Gap of a valence-bond solid of spin 1

An infinite chain repeats the sites A, B, C, of spins 1, 1, 1. H = Σhᵢ has P(2) on AB, P(2) on BC and 4P(2) on CA, where P(J) projects two neighbours on total spin J. Bound the bulk gap Δ.

All bounds are rounded outwards (lower ones down, upper ones up). The percentage width comes from the printed bounds, as does the percentage after “at least”, which is rounded down.

The ground state Ω has n = 1, 1, 1 spin-½ singlets on AB, BC, CA, which caps J at 1, 1, 1, and is unique by the AKLT argument. With x = Sᵢ·Sᵢ₊₁:
AB, BC: J = 0, 1, 2 has x = −2, −1, 1, so h = (x + 2)(x + 1)/6
CA: J = 0, 1, 2 has x = −2, −1, 1, so h = 2(x + 2)(x + 1)/3

Upper bounds. The single mode ΣuᵢSᵢᶻΩ is orthogonal to Ω. Sᵢᶻ raises a bond's total spin J by at most 1, so the bond costs K|uᵢ − uᵢ₊₁|², with K the product of the top J's probability, the mean squared matrix element and the first penalty. Correlations are ⟨SᵢᶻSⱼᶻ⟩ = (Sᵢ+1)(Sⱼ+1)/3 times −n/(n+2) for each bond between.
bond | J: probability | squared element | K | −n/(n+2)
AB | 0: 1/3, 1: 2/3 | 1 → 2: 5/18 | 5/27 | −1/3
BC | 0: 1/3, 1: 2/3 | 1 → 2: 5/18 | 5/27 | −1/3
CA | 0: 1/3, 1: 2/3 | 1 → 2: 5/18 | 20/27 | −1/3
For uᵢ = (−1)ⁱ a cell has energy 40/9 and squared norm 6, so Δ ≤ 20/27. Multiplying uᵢ by 1, 6, 1 on A, B, C changes these to 190/9 and 588/13, so Δ ≤ 0.467. Optimizing a plane wave that alters Ω's matrix-product tensors on 1, 2, 3, 4, 5 sites (6, 18, 48, 132, 366 parameters, 0.4 s) gives Δ ≤ 0.458, 0.4436, 0.44227, 0.44216, 0.44215 at a phase per cell of π. On 4 sites, waves with Sᶻ = 0, 1, 2 give 0.44216, 0.44216, 1.01.

On three sites the penalized spins of the two bonds overlap by 6j symbols. The lowest sectors of h₁ + h₂ with several states in which both bonds can be penalized:
sites | total spin | bond spins | overlaps | least nonzero level
ABC | 1 | 2 × 2 | [[1/6]] | 5/6
ABC | 2 | 2 × 2 | [[1/2]] | 1/2
BCA | 1 | 2 × 2 | [[1/6]] | 9E² − 45E + 35 = 0, E = (15 − √85)/6
BCA | 2 | 2 × 2 | [[1/2]] | E² − 5E + 3 = 0, E = (5 − √13)/2
CAB has the same least levels as BCA.
Over all sectors, listed or not, the nonzero levels are at least 1/2 on ABC; 0.6972 on BCA and CAB. As H² ≥ Σ(hᵢ + hᵢ₊₁)² − Σhᵢ², and h² is at most its largest weight times h, H² ≥ γH holds with γ, set by CA, equal to 0.6972 + 0.6972 − 4, which is not positive.

Lower bounds. Let εₘ be the least nonzero level of m consecutive terms with open ends. Terms more than 1 apart commute, so their products are ≥ 0, and ‖h‖ ≤ 4. Squaring the block and adding its translates, as Knabe did, then gives Δ ≥ (mεₘ − 4)/(m − 1), which no length below makes positive. Gosset and Mozgunov's weights j(m + 1 − j) on the terms give (ε₇ − 1/3) at m = 7. More flexibly, a semidefinite program makes Σᵢⱼhᵢhⱼ/(m − |i − j|) − γΣhᵢ/m + Y⊗1 − 1⊗Y ≥ 0 on the block, where Y acts on the excited states of m − 1 terms, within each total spin. Over all translates Y cancels and only distant products are missing, so H² ≥ γH and Δ ≥ γ.
m | largest matrix | εₘ ≥ | its total spin and sites | Gosset–Mozgunov | unknowns in Y | γ | seconds
2 | 3 | 1/2 | 2, ABC | none | 3 | none | 0.02
3 | 6 | 0.5149 | 1, ABCA | none | 21 | 0.377 | 0.08
4 | 15 | 0.4980 | 2, ABCAB | none | 138 | 0.4347 | 0.2
5 | 40 | 0.4699 | 2, ABCABC | none | 918 | 0.44146 | 0.6
6 | 105 | 0.4728 | 2, ABCABCA | 0.0458 | 6378 | 0.44194 | 41
7 | 280 | 0.4686 | 2, ABCABCAB | 0.135 | – | not run | 0.4

What mattered at m = 5. Each version of that inequality is limited by a worst block state (uncertified), whose products at distance 0, 1, … add up to about the best γ, in units of its energy. With Y = 0 it has 15, 32, 6, 32, 15% of its energy on successive terms, whereas Y forces equal shares, on average over where the block starts.
version | % of its energy in the leading parts of h | products by distance | γ
Y = 0 | AB(2): 47, BC(2): 47, CA(2): 6 | 1.179, −0.920, 0.053, 0.002, 0.0001 | 0.313
no products beyond distance 1 | AB(2): 45, BC(2): 45, CA(2): 10 | 1.319, −0.988 | 0.331
full | AB(2): 46.5, BC(2): 46.5, CA(2): 7.0 | 1.212, −0.816, 0.043, 0.002, 0.0002 | 0.44146

So 0.44194 ≤ Δ ≤ 0.44215, a width of 0.047% of the upper bound. The bound from the best explicit u above is too high by at least 5.6%.